How strongly can an electron–hole liquid bind?

Electrons of charge −1 and principal masses 1, 1 and 5 neutralize holes of charge 1 and mass 4, in three dimensions, with Coulomb forces, in Hartree units. Both are fermions, whose numbers of flavours (spins and valleys, electrons first) are (1, 2), (4, 8), (6, 2), (6, 8) or (12, 1). We bound e, the least energy per hole over all numbers of particles.

The ratios of lower to upper bounds come from the printed numbers, and are rounded up.

Freeze one species, and let the other, with ν flavours and density ρ, move among them. By the Lieb–Thirring inequality its kinetic energy is at least K∫ρ^(5/3), with K = 0.3(6π²/(1.456ν))^(2/3)/m, where the geometric mean mass m is 1.71 for electrons and 4 for holes. Each step is rounded to the safe side.

Baxter's inequality bounds the whole Coulomb energy by −pΣ1/Dᵢ, Dᵢ being a moving particle's distance to the nearest frozen one, and p = 3. Add and subtract μ for each moving particle. Minimizing over ρ, the well (p/r − μ)₊ around each frozen particle costs at most w/√μ, with w = (π²/2)(0.6/K)^(3/2)p³. So e ≥ −μ − w/√μ.

Flavours | (1, 2) | (4, 8) | (6, 2) | (6, 8) | (12, 1)
electrons move: K | 2.074 | 0.8234 | 0.6283 | 0.6283 | 0.3958
w | 20.74 | 82.88 | 124.4 | 124.4 | 248.7
best μ | 4.76 | 12.0 | 15.7 | 15.7 | 24.9
e ≥ | −14.3 | −36.0 | −47.1 | −47.1 | −74.8
holes move: K | 0.5587 | 0.2217 | 0.5587 | 0.2217 | 0.8869
w | 148.3 | 593.3 | 148.3 | 593.3 | 74.14
best μ | 17.6 | 44.5 | 17.6 | 44.5 | 11.1
e ≥ | −53.0 | −134 | −53.0 | −134 | −33.4

Thomas–Fermi theory keeps the screening. By Teller's theorem its molecules lie above their separate atoms. For an atom of charge z, any screened potential zχ(br)/r with χ(0) = 1 gives E ≥ −1.6π(0.6/K)^(3/2)z^(5/2)I/√b − z²bJ/2, with I = ∫χ^(5/2)dy/√y and J = ∫χ′²dy. The best b turns that into −cz^(7/3)/K.

χ(y) | I, a Beta function | J | c ≤
(1 − y)⁴, cut at 1 | B(1/2, 11) = 0.5405 | 16/7 | 2.309
(1 − y)⁶, cut at 1 | B(1/2, 16) = 0.4466 | 36/11 | 2.291
(1 + y)^(−7/2) | B(1/2, 33/4) = 0.6265 | 49/32 | 2.229
(1 + y)^(−6) | B(1/2, 29/2) = 0.4695 | 36/13 | 2.241

By the Lieb–Oxford inequality, exchange and correlation gain at most 1.64∫ρ^(4/3). A share x of the kinetic energy caps that at 1.64²/(4xK) for each moving particle. So e ≥ −a/(1 − x) − s/x, which at best is −(√a + √s)², with the atoms' a = 2.229/K and s = 0.6724/K. Finally, split H = (T₁ + θV) + (T₂ + (1 − θ)V) to use both kinetic energies. Bounds −A and −B go with the coupling's square, so e ≥ −θ²A − (1 − θ)²B, or −AB/(A + B) at best.

Flavours | (1, 2) | (4, 8) | (6, 2) | (6, 8) | (12, 1)
electrons move: a | 1.075 | 2.708 | 3.548 | 3.548 | 5.632
s | 0.3243 | 0.8167 | 1.071 | 1.071 | 1.699
e ≥ | −2.59 | −6.50 | −8.52 | −8.52 | −13.6
holes move: a | 3.990 | 10.06 | 3.990 | 10.06 | 2.514
s | 1.204 | 3.033 | 1.204 | 3.033 | 0.7582
e ≥ | −9.58 | −24.2 | −9.58 | −24.2 | −6.04
electrons' θ, by Teller | 0.79 | 0.79 | 0.53 | 0.74 | 0.31
e ≥, both, by Baxter | −11.3 | −28.4 | −25.0 | −34.9 | −23.1
e ≥, both, by Teller | −2.04 | −5.13 | −4.51 | −6.31 | −4.19

From above, distant excitons with a spherical 1s orbital and the direction-averaged reduced mass 60/59 give e ≤ −0.5084. Fermi seas at hole density n give tn^(2/3) − un^(1/3), or −u²/(4t) at best.

Flavours | (1, 2) | (4, 8) | (6, 2) | (6, 8) | (12, 1)
t, kinetic | 3.384 | 1.343 | 1.526 | 1.093 | 1.648
u, exchange | 1.619 | 1.020 | 1.223 | 0.9500 | 1.315
e ≤, seas | −0.193 | −0.193 | −0.245 | −0.206 | −0.262
best lower/best upper | 4.02 | 10.1 | 8.88 | 12.5 | 8.25

So the matter is stable, and its binding is known to within a factor that runs from 4.02 to 12.5.